Moment hierarchy for the spin-3/2 Heisenberg model on the simplex-decorated diamond lattice, J = (1, 0.8)

Spins 3/2 sit on the infinite diamond lattice with every site replaced by a fully connected group of sites, one for each of its bonds. Its 3D cell has eight sites (A1 to A8), and A4(1,0,0) is A4 shifted by (1,0,0) cells. Each cell's 16 bonds form two symmetry classes:
class 1, J₁ = 1: A1–A2, A1–A6, A1–A8, A2–A6, A2–A8, A3–A4, A3–A5, A3–A7, A4–A5, A4–A7, A5–A7, A6–A8 (making tetrahedra)
class 2, J₂ = 0.8: A1–A3, A2–A4(1,0,0), A5–A8(0,0,1), A6–A7(0,1,0) (making dimers)
H = Σ J Sᵢ·Sⱼ counts each bond once, with ħ = 1. Bound the ground-state energy per site, e.

Bounds and proved ranges are rounded outwards (lower ends down, upper ends up), and a tiny safety margin can shift even round values. Gaps and percentages come from the printed numbers.

Let c₁, c₂ be the means of ⟨S·S⟩ over each class. Then e = 1.5 c₁ + 0.4 c₂. Adding angular momenta shows c₂ ≥ −15/4 on a bond and 6c₁ ≥ −15/2 on a tetrahedron (A1, A2, A6, A8). Multiplying by 0.4 and 0.25 and summing gives e ≥ −3.3750.

Any state bounds e from above. These repeat a unit along the given cell vectors, perhaps with commuting or disjoint gates on top, so that interval arithmetic can evaluate them on the infinite lattice.
optimized unit | repeated by | e ≤
eight unentangled spins | (1,0,0) (0,1,0) (0,0,1) | −2.025 + 10⁻⁶
eight spins with 16 commuting gates exp(−iθSᶻSᶻ), one a bond, in local axes | (1,0,0) (0,1,0) (0,0,1) | −2.4485
one 8-site cluster | (1,0,0) (0,1,0) (0,0,1) | −2.4263
one 8-site cluster joined by three 2-site gates | (1,0,0) (0,1,0) (0,0,1) | −2.5815

The matrix ⟨P†Q⟩ over any list of operators is positive semidefinite in every state. A ground state averaged over symmetries keeps its energy, so entries can be equated under translations and 48 point operations, and many vanish or coincide by spin symmetries and time reversal. Optimizing over the remaining entries, or moments, is a semidefinite program, whose dual certificate is verified in interval arithmetic. The list is centred on A1, with 1 included, and reach is the sum of an operator's sites' distances from the centre, in bonds. For example, with A1, A2, A3 as sites 0 to 2, the matrix's real part, summed over components, includes
P \ Q | S₀ | S₁ | S₂ | iS₀×S₁ | iS₀×S₂
S₀ | 15/4 | c₁ | c₂ | −c₁ | −c₂
S₁ | c₁ | 15/4 | ⟨S₁·S₂⟩ | c₁ | 0
S₂ | c₂ | ⟨S₁·S₂⟩ | 15/4 | 0 | c₂
iS₀×S₁ | −c₁ | c₁ | 0 | 225/16 − c₁ − ⟨(S₀·S₁)²⟩ | (15/4)⟨S₁·S₂⟩ − Re⟨(S₀·S₁)(S₀·S₂)⟩
iS₀×S₂ | −c₂ | 0 | c₂ | (15/4)⟨S₁·S₂⟩ − Re⟨(S₀·S₁)(S₀·S₂)⟩ | 225/16 − c₂ − ⟨(S₀·S₂)²⟩

rung | operators added (how many) | moments | e ≥ | relative gap to −2.5815 | uncertified c₁, c₂ | seconds
1 | Sᵢ to reach 1 (5) | 3 | −3.3751 | 31% | −1.25, −3.75 | <0.1
2 | Sᵢ to reach 6 (125) | 106 | −3.3751 | 31% | −1.25, −3.75 | <0.1
3 | Sᵢ·Sⱼ on bonds to reach 10 (127) | 276 | −3.3751 | 31% | −1.25, −3.75 | 0.2
4 | Sᵢ×Sⱼ on bonds to reach 8 (64) | 436 | −2.7771 | 7.6% | −1.06, −2.98 | 0.6
5 | rank-2 SᵢSⱼ on bonds to reach 8 (64) | 436 | −2.7771 | 7.6% | −1.06, −2.98 | 0.8
6 | products of spins two steps apart to reach 5 (99) | 912 | −2.7451 | 6.3% | −1.05, −2.91 | 3
7 | three-spin products to reach 4 (76) | 1379 | −2.7160 | 5.2% | −1.03, −2.92 | 6
8 | Sᵢ·Sⱼ on bonds to reach 14 (325); Sᵢ×Sⱼ on bonds to reach 12 (214); rank-2 SᵢSⱼ on bonds to reach 14 (325); products of spins two steps apart to reach 6 (153); three-spin products to reach 7 (164) | 4230 | −2.7105 | 5.0% | −1.03, −2.91 | 110
Rank 2 is the symmetric traceless part of the tensor product, and pairs two steps apart get all three products. Three-spin products live on connected triples, as Sᵢ(Sⱼ·Sₖ) and Sᵢ·(Sⱼ×Sₖ).

Starting from rung 7's −2.7160, each group of operators is either dropped or extended by one shell, and the extensions' gains were used to choose rung 8:
operators | e ≥ if dropped | next reach (how many) | moments | e ≥ if extended
Sᵢ | −2.7409 | 7 (185) | 1595 | −2.7159
Sᵢ·Sⱼ on bonds | −2.7295 | 11 (181) | 1523 | −2.7159
Sᵢ×Sⱼ on bonds | −2.7619 | 9 (100) | 1577 | −2.7139
rank-2 SᵢSⱼ on bonds | −2.7163 | 9 (100) | 1577 | −2.7160
products of spins two steps apart | −2.7225 | 6 (153) | 1612 | −2.7155
three-spin products | −2.7451 | 5 (88) | 1504 | −2.7151
Dropping Sᵢ×Sⱼ on bonds costs most, 0.0459 or 34% of that rung's gap. Of the extensions that were run, that of Sᵢ×Sⱼ on bonds gains most, 0.0021 or 1.6% of that rung's gap.

Rung 8 raises the −3.3750 worked out above to −2.7105, with a separate certificate that isn't printed. So −2.7105 ≤ e ≤ −2.5815, which is 0.5565 to 0.6855 below the unentangled state's −2.025. Diagonalizing 8 sites with periods (1,0,0) (0,1,0) (0,0,1) gives an uncertified −2.8069, which the lower bound rules out for the infinite lattice. Minimizing and maximizing a mean under rung 7 and e ≤ −2.5815 bounds it too.
symmetry-averaged mean | rung 8, uncertified | best trial state | proved range
c₁ | −1.030 | −1.006 | −1.163 to −0.812
c₂ | −2.914 | −2.681 | −3.406 to −2.093
S·S on A1–A4 (2 steps) | 0.740 | not run | 0.468 to 0.855
S·S on A1–A2(−1,0,0) (3 steps) | −0.699 | not run | −1.031 to 0.345 (valid, but the solve stopped short)
S·S on A1–A4(0,1,0) (3 steps) | −0.216 | not run | −1.123 to 0.859
S·S on A1–A2(0,−1,0) (4 steps) | 0.207 | not run | −0.871 to 0.991
S·S on A1–A1(1,0,0) (4 steps) | 0.230 | not run | not run

At other values of the spin S, rung 7 and a state with commuting gates, its repeating unit and angles chosen afresh for each row, give these bounds, beside the rung's uncertified means, all divided by S²:
S | e/S² ≥ | e/S² ≤ | relative gap | c₁ | c₂ | S·S on A1–A4
1/2 | −1.7803 | −1.5123 | 18% | −0.71 | −1.79 | 0.33
1 | −1.3597 | −1.1888 | 14% | −0.52 | −1.44 | 0.33
2 | −1.1307 | −1.0394 | 8.8% | −0.43 | −1.22 | 0.33
5/2 | −1.0848 | −1.0107 | 7.3% | −0.41 | −1.18 | 0.33
3 | −1.0542 | −0.9917 | 6.3% | −0.40 | −1.15 | 0.33